A donor in a prolate valley

The masses along x, y and z are 1, 1 and 10. In effective atomic units H = ½p_x² + ½p_y² + 0.05p_z² − 1/r. Enclose E, the lowest level with L_z = m = 1 and even parity under z → −z, in the 3D continuum.

Bounds are rounded outwards (lower ones down, upper ones up), and each ε up to which W ≥ 0 is proved is rounded down. Gaps and percentages come from the printed numbers.

Lowering every inverse mass to 0.1 leaves a Coulomb level with n = 2, so E ≥ −1/(2·0.1·2²) ≥ −1.2500. The kinetic energy contains 0.05(p_x² + p_y² + p_z²) and 0.45(p_x² + p_y²). Each can take part of the charge, as a Coulomb problem in 3 and 2 dimensions with n ≥ 2 and 3/2. Shares in the ratio 0.4 : 2.025 give E ≥ −1/4.85 ≥ −0.2062. From above, the trial function r e^(−λr) with nℓ = 2p has ⟨H⟩ = 0.41λ² − 0.5λ, and λ = 0.61 gives E ≤ −0.1524.

To prove E ≥ ε, show that H − ε has no negative eigenvalue. For a share t of the kinetic energy, write H − ε = [t(p² + λ²)/2 − 1/r] + W. The bracket is diagonal in the Sturmians, which are Coulomb functions with the common exponent λ and ⟨1/r⟩ = 1. Its entries are tλn − 1, with n = radial nodes + ℓ + 1, so only the first few are negative. W is a sum of squares ‖Xψ‖². Projecting each Xψ on a few Sturmians can only lower it, and leaves a finite matrix (Bazley–Fox).

Take t = 0.1, λ = 2.05 and ε = −0.2102, so that W = 0.45(p_x² + p_y²) + 0.000075. Drop the last term, which is positive. Let c₁ to c₉ be ψ's coefficients on (nℓ) = 2p, 3p, 4p, 4f, 5p, 5f, 6p, 6f, 6h. The bracket is nonnegative on all others, and on these it gives
  −0.59c₁² − 0.385c₂² − 0.18c₃² − 0.18c₄² + 0.025c₅² + 0.025c₆² + 0.23c₇² + 0.23c₈² + 0.23c₉².
Projected on n ≤ 5, the term in p_x² + p_y² adds
  1.461(c₁ + (9/19)c₂ − (2√10/95)c₃ + 0.3727c₄ − (√5/19)c₅ + (4√30/133)c₆ − (√35/95)c₇ + 0.06989c₈)²
  + 1.748(c₂ + (√10/6)c₃ − (√15/126)c₄ − (√5/9)c₅ + (4√30/63)c₆ − (√35/45)c₇ + (4√15/105)c₈)²
  + 1.845(c₃ − (√6/42)c₄ + (4√2/15)c₅ − (2√3/105)c₆ − (√14/15)c₇ + (4√6/35)c₈)²
  + 1.634(c₄ + (5√2/62)c₆ − (7/62)c₈ + (5√14/31)c₉)²
  + 1.378(c₅ − (√6/28)c₆ + (2√7/7)c₇ − (3√3/28)c₈)²
  + 0.6377(c₆ + (√2/3)c₈ − (√7/15)c₉)²
  + 0.4613(c₇)²
  + 0.4613(c₈)²
  + 0.4613(c₉)².
The sum has the diagonal 0.871, 1.69, 2.16, 1.66, 1.79, 0.948, 1.63, 1.09, 1.31. Eliminating c₉ down to c₁ gives the pivots 1.31, 1.07, 1.51, 0.803, 1.17, 0.817, 1.15, 0.574, 0.047. With no negative pivots, E ≥ −0.2102.

Now every square is projected on n ≤ N + 1 and ℓ ≤ max ℓ + 1. The upper bound is Rayleigh–Ritz's on n ≤ N, with its own λ, and both are checked in interval arithmetic.
N | max ℓ | functions | λ | t | lower | upper | gap/binding | seconds, given λ
2 | 1 | 1 | 2.3 | 0.099 | −0.266 | −0.152 | 0.66 | 0.07
3 | 2 | 2 | 1.7 | 0.099 | −0.230 | −0.152 | 0.45 | 0.08
4 | 3 | 4 | 1.7 | 0.099 | −0.201 | −0.1679 | 0.19 | 0.04
6 | 5 | 9 | 1.5 | 0.099 | −0.1780 | −0.1720 | 0.035 | 0.04
8 | 7 | 16 | 1.5 | 0.099 | −0.17443 | −0.17334 | 0.0063 | 0.05
11 | 10 | 30 | 1.5 | 0.099 | −0.173860 | −0.17367 | 0.0011 | 0.06
15 | 11 | 54 | 2 | 0.086 | −0.173788 | −0.173754 | 2.0e-4 | 0.05
21 | 13 | 98 | 2 | 0.086 | −0.1737753 | −0.1737691 | 3.6e-5 | 0.07
29 | 16 | 168 | 2 | 0.086 | −0.17377328 | −0.17377200 | 7.4e-6 | 0.1
41 | 20 | 310 | 2 | 0.086 | −0.173772802 | −0.173772739 | 3.6e-7 | 0.3
The binding energy obeys 0.173772739 ≤ −E ≤ 0.173772802, and relative gaps use its lower end. The earlier lower bounds fall short of the best upper one by 619% (heaviest mass), 19% (split charge) and 21% (the worked projection).

At N = 21 and ε = −0.1737753, W = 0.457(p_x² + p_y²) + 0.007p_z² + 0.0017753. Without the term in p_x² + p_y², the bound is −1.5; without p_z², the bound is −0.1763.

Keeping only the lowest angular momenta, at N = 21 and the same λ, with t searched afresh:
max ℓ | its weight in ψ at N = 41 (uncertified) | lower | upper
1 | 0.8300 | −0.224 | −0.152
3 | 0.1399 | −0.1820 | −0.1682
5 | 0.0247 | −0.1753 | −0.1723
7 | 0.0044 | −0.17404 | −0.17344
9 | 8.0e-4 | −0.173827 | −0.173699

At N = 21 and λ = 2, a small t leaves more Sturmians with tλn < 1, and a large t makes W ≥ 0 fail sooner:
t | 1/(tλ) | W ≥ 0 is proved up to ε = | lower
0.009 | 55.6 | −0.0180 | none found
0.02 | 25.0 | −0.0400 | none found
0.05 | 10.0 | −0.1000 | −0.1737773
0.086 | 5.81 | −0.1720 | −0.1737753
0.092 | 5.43 | −0.1840 | −0.1841

The best Ritz function's moments (uncertified), with the first trial's in brackets, are ⟨1/r⟩ ≈ 0.348 (0.305), ⟨x² + y²⟩ ≈ 15.5 (16.1), ⟨z²⟩ ≈ 0.833 (4.03), ⟨p_x² + p_y²⟩ ≈ 0.314 (0.298) and ⟨p_z²⟩ ≈ 0.332 (0.0744).

Other levels, bounded the same way:
sector | level | lower | upper | level − E ≥ | ≤
m = 0, even in z | 1 | −0.92240 | −0.92238 | −0.74863 | −0.74860
m = 0, odd in z | 1 | −0.39538 | −0.39535 | −0.22161 | −0.22157
m = 1, odd in z | 1 | −0.11735 | −0.11733 | 0.05642 | 0.05645

Varying the mass along z:
mass along z | binding at least | at most
3 | 0.15075 | 0.15076
7 | 0.16758 | 0.16760
10 | 0.17377 | 0.17378
14 | 0.17911 | 0.17912